Bound states of a tree with two attractive vertices and four leads

The wires are AD, BC, CE, FG, FH, HK, IL of length 1; GI, HJ, KM of length 2; AB, CF of length 3. Half-infinite leads start at D, E, G and H. A continuous ψ has the energy ∫ψ′² + Σαψ(vertex)², with α = −1 at A; α = −1/2 at M; α = 0 at C, F, H and J; α = 1 at B, I, K and L; α = 2 at D and E; α = 3 at G. Count the levels λ = −κ² below the continuum, and bound them.

Bounds on λ and κ are rounded outwards (lower ones down, upper ones up), and for the supersolution κ coth κℓ is rounded down and κ/sinh κℓ up. Percentages and factors come from the printed bounds, and are rounded up.

For given vertex values, named after the vertices, the least energy is approached with ψ linear on the wires and nearly constant on the leads:

A²/3 + 7B²/3 + 7C²/3 + 3D² + 3E² + 7F²/3 + 9G²/2 + 5H²/2 + 5I²/2 + J²/2 + 5K²/2 + 2L² − 2AB/3 − 2AD − 2BC − 2CE − 2CF/3 − 2FG − 2FH − GI − HJ − 2HK − 2IL − KM
= 3(D − A/3)² + 3(E − C/3)² + (1/2)(J − H)² + 2(L − I/2)² + 2(I − G/4)² + (35/8)(G − 8F/35)² + (7/3)(B − A/7 − 3C/7)² − (1/21)(A + 3C)² + 2(C − F/6)² + (1291/630)(F − 630H/1291)² + (1952/1291)(H − 1291K/1952)² + (3589/1952)(K − 976M/3589)² − (488/3589)M².

With two negative squares, there are exactly two negative levels.

Cutting every wire at its midpoint lowers all levels, and forcing ψ = 0 at a vertex's neighbours raises the lowest. Either way, each attractive vertex is left at the centre of a star, whose κ solves one equation.

vertex | cut star | pinned star
A | κ[tanh(κ/2) + tanh(3κ/2)] = 1, κ ≤ 0.816 | unbound: Σ1/ℓ = 4/3 ≥ 1
M | κ[tanh(κ)] = 1/2, κ ≤ 0.772 | unbound: Σ1/ℓ = 1/2 ≥ 1/2

So λ₁ ≥ −0.666. No pinned star binds, though the network does.

For given vertex values, the least energy plus κ²∫ψ² is a quadratic form. Its matrix Q has the diagonal α + κ×(leads) + Σκ coth κℓ and the off-diagonals −κ/sinh κℓ. At κ = 0.39, (κ coth κℓ, κ/sinh κℓ) is (1.050, 0.976) for ℓ = 1; (0.597, 0.453) for ℓ = 2; (0.473, 0.268) for ℓ = 3. Rounded down and applied to (3, 2, 2, 1, 1, 3, 1, 6, 1, 5, 12, 1, 57), Q gives

A: 0.523×3 − 0.268×2 − 0.976×1 = 0.057
B: 2.523×2 − 0.268×3 − 0.976×2 = 2.29
C: 2.573×2 − 0.976×(2 + 1) − 0.268×3 = 1.414
D: 3.440×1 − 0.976×3 = 0.512
E: 3.440×1 − 0.976×2 = 1.488
F: 2.573×3 − 0.268×2 − 0.976×(1 + 6) = 0.351
G: 5.037×1 − 0.976×3 − 0.453×1 = 1.656
H: 3.087×6 − 0.976×(3 + 12) − 0.453×5 = 1.617
I: 2.647×1 − 0.453×1 − 0.976×1 = 1.218
J: 0.597×5 − 0.453×6 = 0.267
K: 2.647×12 − 0.976×6 − 0.453×57 = 0.087
L: 2.050×1 − 0.976×1 = 1.074
M: 0.097×57 − 0.453×12 = 0.093

Such a positive vector with no negative row (a supersolution) makes Q positive semidefinite, so λ₁ ≥ −0.1521. In general Q has one negative pivot for each level below −κ². Take the pivots from A to M.

At κ = 0.381 they are 0.515, 2.37, 2.16, 1.45, 2.98, 2.52, 4.64, 2.66, 2.60, 0.516, 2.23, 1.68, 0.00047, and at 0.38 the negative one is M's −0.00015, so −0.14517 ≤ λ₁ ≤ −0.14440.
At κ = 0.162 they are 0.368, 2.09, 1.90, 0.026, 0.850, 1.48, 4.02, 1.92, 2.46, 0.391, 1.84, 1.61, −0.114, and at 0.161 the negative ones are F's −1.3 and M's −0.093, so −0.02625 ≤ λ₂ ≤ −0.02592.

Against those upper bounds, κ² of the deepest cut stars overstates the binding energies by at most a factor of 4.7 and a factor of 23, and the supersolution, with κ set just above the numerical ground state's, overstates the first by at most 5.4%.